Periodic minorants for the fluxonium potential 0.25φ² − cos φ − 0.1 cos 2φ

A Josephson junction shunted by an inductor, at zero flux, has H = 4n² + V in units of its charging energy, with V = 0.25φ² − cos φ − 0.1 cos 2φ. Here n = −i d/dφ, and φ runs over the whole line. Bound the two lowest levels, E₀ and E₁.

Bounds, including those on π² and E₁ − E₀, are rounded outwards (lower ones down, upper ones up). Gaps come from the printed numbers.

Replacing the cosines by −1.1 leaves an oscillator of frequency 2, so E₀ ≥ −0.10 and E₁ ≥ 1.90. To do better, take a whole number M, put z = cos(φ/M), and keep the first J of the positive terms in φ² = M²[2(1 − z) + (1/3)(1 − z)² + (4/45)(1 − z)³ + …], for |φ| ≤ πM. Neumann cuts at ±πM only lower the levels, so in each parity the lesser of the inner level and the least V outside is a lower bound. With M = 2, V > 8.7 outside, as π² > 9.8, and J = 1 gives V ≥ −0.8z⁴ − 1.2z² − 2z + 2.9 inside. The inner problem's lowest even and odd states ψ have the sign of a factor G, so μₜ = ∫zᵗGψ dφ are moments of a positive measure (Handy and Bessis). Write (H − E)Gh(z) = GR, with primes for d/dz. Then ∫GRψ dφ = 0 is their recursion.
For E₀, with G = 1 and μ₀ = 1:
  R = (z² − 1)h″ + zh′ + (−0.8z⁴ − 1.2z² − 2z + 2.9 − E)h
  −0.8μₜ₊₄ − 1.2μₜ₊₂ − 2μₜ₊₁ + [0.1(10t² + 29) − E]μₜ − t(t − 1)μₜ₋₂ = 0
  μ₄ = 3.625 − 1.25E − 2.5μ₁ − 1.5μ₂
  μ₅ = 4.875μ₁ − 1.25Eμ₁ − 2.5μ₂ − 1.5μ₃
  μ₆ = (−127 + 30E + 60μ₁ + 174μ₂ − 20Eμ₂ − 40μ₃)/16
At E = 0.43,
  h = z⁴ + z³ + 2z² + 2.6z + 2.2
  h′ = 4z³ + 3z² + 4z + 2.6
  h″ = 12z² + 6z + 4
  R = −0.8z⁸ − 0.8z⁷ − 2.8z⁶ − 5.28z⁵ + 12.31z⁴ + 4.35z³ − 6.9z² − 1.378z + 1.434
R is positive for −1 < z < 1, with minimum 0.073 at z ≈ 0.570. As h > 0 too, the local energy E + R/h exceeds E, and E₀ > 0.43 (Barta).
For E₁, with G = sin(φ/4) and μ₀ = 1:
  R = (z² − 1)h″ + (2z + 1)h′ + (−0.8z⁴ − 1.2z² − 2z + 3.15 − E)h
  −0.8μₜ₊₄ − 1.2μₜ₊₂ − 2μₜ₊₁ + [0.05(20t² + 20t + 63) − E]μₜ + tμₜ₋₁ − t(t − 1)μₜ₋₂ = 0
  μ₄ = (63 − 20E − 40μ₁ − 24μ₂)/16
  μ₅ = (20 + 103μ₁ − 20Eμ₁ − 40μ₂ − 24μ₃)/16
  μ₆ = (−269 + 60E + 200μ₁ + 438μ₂ − 40Eμ₂ − 80μ₃)/32
At E = 2.76,
  h = z⁴ + 2z³ + 4z² + 6z + 6.5
  h′ = 4z³ + 6z² + 8z + 6
  h″ = 12z² + 12z + 8
  R = −0.8z⁸ − 1.6z⁷ − 4.4z⁶ − 9.2z⁵ + 6.39z⁴ + 13.58z³ − 0.24z² − 2.66z + 0.535
R is positive for −1 < z < 1, with minimum 0.082 at z ≈ 0.252. Also h > 0, so E₁ > 2.76.

The table has the best bounds found for other M and J too, each with an exactly checked h. Diagonalization guides the choice of M, E and the highest moment, and the times leave out the lower orders run first. The gap is from E₀'s lower bound to its best upper bound, which is given below, relative to E₁ − E₀ ≈ 2.78.

M | J | highest moment in either parity | E₀ ≥ | E₁ ≥ | gap | seconds
2 | 1 | 12 | 0.517 | 2.89 | 0.014 | 0.2
2 | 2 | 16 | 0.5466 | 3.19 | 0.0031 | 0.3
3 | 1 | 20 | 0.539 | 3.21 | 0.0058 | 0.4
3 | 3 | 24 | 0.55484 | 3.3338 | 1.2×10⁻⁴ | 0.5
4 | 4 | 32 | 0.555166 | 3.33935 | 4.0×10⁻⁶ | 2
5 | 8 | 40 | 0.5551770711 | 3.33960755 | 3.3×10⁻⁹ | 3

For M = 3 and J = 3 the potential is −3.2z⁶ + 4.8z⁴ − 4.2z³ − 0.45z² − 3.6z + 5.55. Moments up to z⁸, z¹², z¹⁶, z²⁰ and z²⁴ give E₀ ≥ −0.11, 0.516, 0.5541, 0.55483 and 0.55484.

From above, a Gaussian of variance v, and φ times it, have the energies
  1/v + 0.25v − exp(−0.5v) − 0.1 exp(−2v)
  3/v + 0.75v − (1 − v) exp(−0.5v) − 0.1(1 − 4v) exp(−2v)

oscillator states of each parity | v | E₀ ≤ | E₁ ≤
1 | 1.4 | 0.5617 | 3.420
4 | 1.4 | 0.55530 | 3.34000
12 | 1 | 0.5551770804 | 3.33960772
45 | 0.8 | 0.5551770805 | 3.33960772

So the best bounds put the transition energy E₁ − E₀ in [2.784430469, 2.784430649].